The Neumann gap of a polyomino of 22 squares

· · A · · · ·
· B C · · · ·
D E F G H · ·
· I J K L M N
O P Q R S · ·
T U · · V · ·

With ∂ψ/∂n = 0 on the boundary of these 22 unit squares, the continuum −∇² has λ₁ = 0. Bound λ₂. How good are the upper bounds from its area and moments?

Bounds are rounded outwards (lower ones down, upper ones up). Widths and ratios come from the printed bounds.

Let m be the mean of ψ on a square. Over adjacent pairs, Σ(m − m′)² ≤ ∫|∇ψ|², and the variance within the squares is at most ∫|∇ψ|²/π². Adding the variances between and within them gives 1/λ₂ ≤ 1/a + 1/π², where a is the gap of the squares' graph Laplacian.

Dropping BE, EI, GK, HL, PQ, QR, RS and TU leaves a tree. Join every pair of squares by its path. By Cauchy–Schwarz, 22/a is at most the largest total length of the paths through one link.

link | smaller side | sizes | each side's summed distances to it | total length
FJ | ABCDEFGH | 8, 14 | 11, 33 | 8×14 + 14×11 + 8×33 = 530
JK | KLMNRSV | 7, 15 | 12, 33 | 7×15 + 15×12 + 7×33 = 516
KL | LMNSV | 5, 17 | 6, 49 | 5×17 + 17×6 + 5×49 = 432
IJ | IOPTU | 5, 17 | 8, 39 | 5×17 + 17×8 + 5×39 = 416
IP | OPTU | 4, 18 | 4, 56 | 4×18 + 18×4 + 4×56 = 368
CF | ABC | 3, 19 | 2, 53 | 3×19 + 19×2 + 3×53 = 254
OP | OT | 2, 20 | 1, 75 | 2×20 + 20×1 + 2×75 = 210
LM | MN | 2, 20 | 1, 69 | 2×20 + 20×1 + 2×69 = 198
LS | SV | 2, 20 | 1, 69 | 2×20 + 20×1 + 2×69 = 198
EF | DE | 2, 20 | 1, 55 | 2×20 + 20×1 + 2×55 = 170
FG | GH | 2, 20 | 1, 55 | 2×20 + 20×1 + 2×55 = 170
OT | T | 1, 21 | 0, 95 | 21 + 95 = 116
MN | N | 1, 21 | 0, 89 | 21 + 89 = 110
SV | V | 1, 21 | 0, 89 | 21 + 89 = 110
PU | U | 1, 21 | 0, 77 | 21 + 77 = 98
DE | D | 1, 21 | 0, 75 | 21 + 75 = 96
GH | H | 1, 21 | 0, 75 | 21 + 75 = 96
AC | A | 1, 21 | 0, 73 | 21 + 73 = 94
BC | B | 1, 21 | 0, 73 | 21 + 73 = 94
KR | R | 1, 21 | 0, 59 | 21 + 59 = 80
JQ | Q | 1, 21 | 0, 51 | 21 + 51 = 72

So a ≥ 11/265 and λ₂ ≥ 0.0413. The full Laplacian has the diagonal (1, 2, 3, 1, 4, 4, 3, 2, 3, 4, 4, 4, 2, 1, 2, 4, 3, 3, 3, 2, 2, 1). With 0.196 taken off it, the pivots are 0.804, 1.80, 1.01, 0.804, 1.70, 1.40, 2.09, 1.32, 1.34, −0.113, 41.8, 3.96, 1.55, 0.160, 1.80, 3.39, 2.86, 2.57, 1.81, 1.14, 0.211, 0.0020. Only J's is negative, so a > 0.196 and λ₂ ≥ 0.192. From above, try a bilinear ψ with these corner values:

  ·   ·  −8  −8   ·   ·   ·   ·
  ·  −7  −7  −7   ·   ·   ·   ·
 −9  −8  −6  −2   7   9   ·   ·
 −9  −8  −5   1   7  13  21  24
−13 −10  −5   1   8  14  21  24
−13 −12  −8   1  10  12   ·   ·
−14 −13 −12   ·  12  12   ·   ·

Summed from A to V, ∫|∇ψ|² = (6 + 10 + 94 + 6 + 40 + 178 + 360 + 136 + 106 + 216 + 256 + 222 + 340 + 54 + 34 + 160 + 360 + 394 + 112 + 12 + 84 + 16)/6 = 1598/3, ∫ψ² = (2028 + 1768 + 1132 + 2604 + 1660 + 412 + 558 + 2980 + 1816 + 252 + 778 + 4080 + 10882 + 18252 + 5200 + 2836 + 450 + 1096 + 4408 + 6090 + 4596 + 4768)/36 = 39323/18 and ∫ψ = −3/4. Without its mean, ψ gives λ₂ ≤ 0.244. On triangles of diameter h, Crouzeix–Raviart elements with Liu's correction, and conforming linear ones, give these lower and upper bounds:

h | edges | lower | upper | width/upper | time
1 | 147 | 0.207 | 0.245 | 16% | 9 ms
1/2 | 558 | 0.217 | 0.232 | 6.5% | 20 ms
1/4 | 2172 | 0.2219 | 0.2275 | 2.5% | 40 ms
1/8 | 8568 | 0.2235 | 0.2258 | 1.0% | 0.4 s (also bounding λ₃ to λ₆)

From the picture's lower left corner, the centroid is (31/11, 28/11), the variances of x and y are 1000/363 and 673/363, and their covariance is −7/484. So x, less its mean, gives λ₂ ≤ 0.363, which is 1.6 times the table's 0.2258. The disc of equal area (Szegő–Weinberger) gives 1.8412²π/22 ≤ 0.485, or 2.1 times.